Is Seidl's plan optimal for three electrons with a softened Coulomb repulsion?

On a continuous line, the unit cells from x = 0 to 11 have constant densities ρ = A 0.1, B 0.1, C 0.1, D 0.15, E 0.15, F 0.2, G 0.3, H 0.35, J 0.45, K 0.65, L 0.45. Pairs at distance d repel with w = 1/√(d² + 4). V is the least mean repulsion of any plan, a joint distribution of the 3 positions with density ρ.

Bounds on V are rounded outwards (lower ones down, upper ones up), and percentages come from the printed numbers. Numbers after “at least” are rounded down, and those after “within” up, as is the constant κ.

With ∫xρ = 22.05 and ∫x²ρ = 185.200, the mean d² of a pair is at most (185.200 − 486.203/3) ≈ 23.13, which would need a fixed centre of mass. As w is falling and convex in d², V ≥ 0.575.

The running totals of ρ are 0.1, 0.2, 0.3, 0.45, 0.6, 0.8, 1.1, 1.45, 1.9, 2.55, 3. Seidl's plan puts particles where they reach t, t + 1 and t + 2, for t uniform in (0, 1), moving linearly through
t | positions | repulsion, at the unrounded positions
0 | 0, 6.67, 9.15 | 0.564
0.1 | 1, 7, 9.31 | 0.603
0.2 | 2, 7.29, 9.46 | 0.645
0.3 | 3, 7.57, 9.62 | 0.695
0.45 | 4, 8, 9.85 | 0.753
0.55 | 4.67, 8.22, 10 | 0.794
0.6 | 5, 8.33, 10.11 | 0.813
0.8 | 6, 8.78, 10.56 | 0.867
0.9 | 6.33, 9, 10.78 | 0.879
1 | 6.67, 9.15, 11 | 0.890
Integrating over t gives V ≤ 0.757007. The plan would be optimal if w were convex in d, but w is concave below d ≈ 1.41. The tangent at d = 2.55 stays under w down to 0, and using it on that stretch makes w convex and gives V ≥ 0.752034. The two differ because neighbours come within 1.78.

A plan on cell centres becomes a continuous one, with the same distances, when all particles slide together across their cells. This one gives V ≤ 0.7678:
probability | cells | d | repulsion, rounded
0.1 | AGK | 6, 9, 3 | 0.15811 + 0.10847 + 0.27735 = 0.54393
0.1 | BHK | 6, 8, 2 | 0.15811 + 0.12127 + 0.35355 = 0.63293
0.1 | CHK | 5, 7, 2 | 0.18570 + 0.13736 + 0.35355 = 0.67661
0.15 | DHK | 4, 6, 2 | 0.22361 + 0.15811 + 0.35355 = 0.73527
0.15 | EJL | 4, 6, 2 | 0.22361 + 0.15811 + 0.35355 = 0.73527
0.2 | FJL | 3, 5, 2 | 0.27735 + 0.18570 + 0.35355 = 0.81660
0.1 | GJL | 2, 4, 2 | 0.35355 + 0.22361 + 0.35355 = 0.93071
0.1 | GKK | 3, 3, 0 | 0.27735 + 0.27735 + 0.50000 = 1.05470

For a lower bound, take any plan and round each coordinate up or down at random, independently and without bias, to a mesh of spacing h. That adds a variance of h²/6 on average, so if w″ ≤ κ the repulsion rises by at most κh²/6 for each pair, or κh²/2 in all. Here w″ peaks at d² = 6, and κ = 0.0253 suffices. Whatever the plan, each cell's weight goes equally to its ends, giving node occupations m. So for any potential u on the nodes, the rounded plan costs at least the mesh bound, Σmu + min(repulsion − Σu), minimized over all their configurations. For h = 1, with an optimal u rounded:
x = 0, 1, 2, 3, 4, 5, 6, 7, 8, 9, 10, 11: m = 0.05, 0.1, 0.1, 0.125, 0.15, 0.175, 0.25, 0.325, 0.4, 0.55, 0.55, 0.225; u = 0, 0.0336, 0.0772, 0.1312, 0.1899, 0.2712, 0.3645, 0.4786, 0.5169, 0.5552, 0.4629, 0.3313
Rounded down, Σmu is 1.19135 and the minimum is −0.43447, with particles at 1, 7 and 9.

Finer meshes, with upper bounds from sliding plans across cells of side h (the best of which stands for V in gap/V), give
h | nodes | mesh bound | κh²/2, rounded up | V ≥ | V ≤ | gap/V | time
1 | 12 | 0.7568 | 0.0127 | 0.7441 | 0.7678 | 3.1% | <0.01 s
1/2 | 23 | 0.7564 | 0.0032 | 0.7532 | 0.7607 | 0.99% | 0.01 s
1/4 | 45 | 0.75674 | 0.00080 | 0.75594 | 0.75799 | 0.27% | 0.02 s
1/8 | 89 | 0.75698 | 0.00020 | 0.75678 | 0.75720 | 0.055% | 0.06 s
1/16 | 177 | 0.756981 | 0.000050 | 0.756931 | 0.757041 | 0.015% | 0.4 s
1/32 | 353 | 0.756986 | 0.000013 | 0.756973 | 0.757008 | 0.0046% | 5 s

The best of these bounds are 0.756973 ≤ V ≤ 0.757007, so Seidl's plan is within 0.0045%, but not proved optimal. Changing the range in w = 1/√(d² + s), and taking the better of the mesh h = 1/16 and the bounds from Seidl's plan:
s | V ≥ | V ≤ | Seidl's plan | which is
0.25 | 0.9449 | 0.9450 | 0.9450 | optimal, as the tangent at d = 0.64 leaves w unchanged at all its distances
1 | 0.8920 | 0.8921 | 0.8921 | optimal, as the tangent at d = 1.28 leaves w unchanged at all its distances
9 | 0.636898 | 0.636941 | 0.637774 | too high by at least 0.13%
36 | 0.412305 | 0.412316 | 0.415708 | too high by at least 0.82%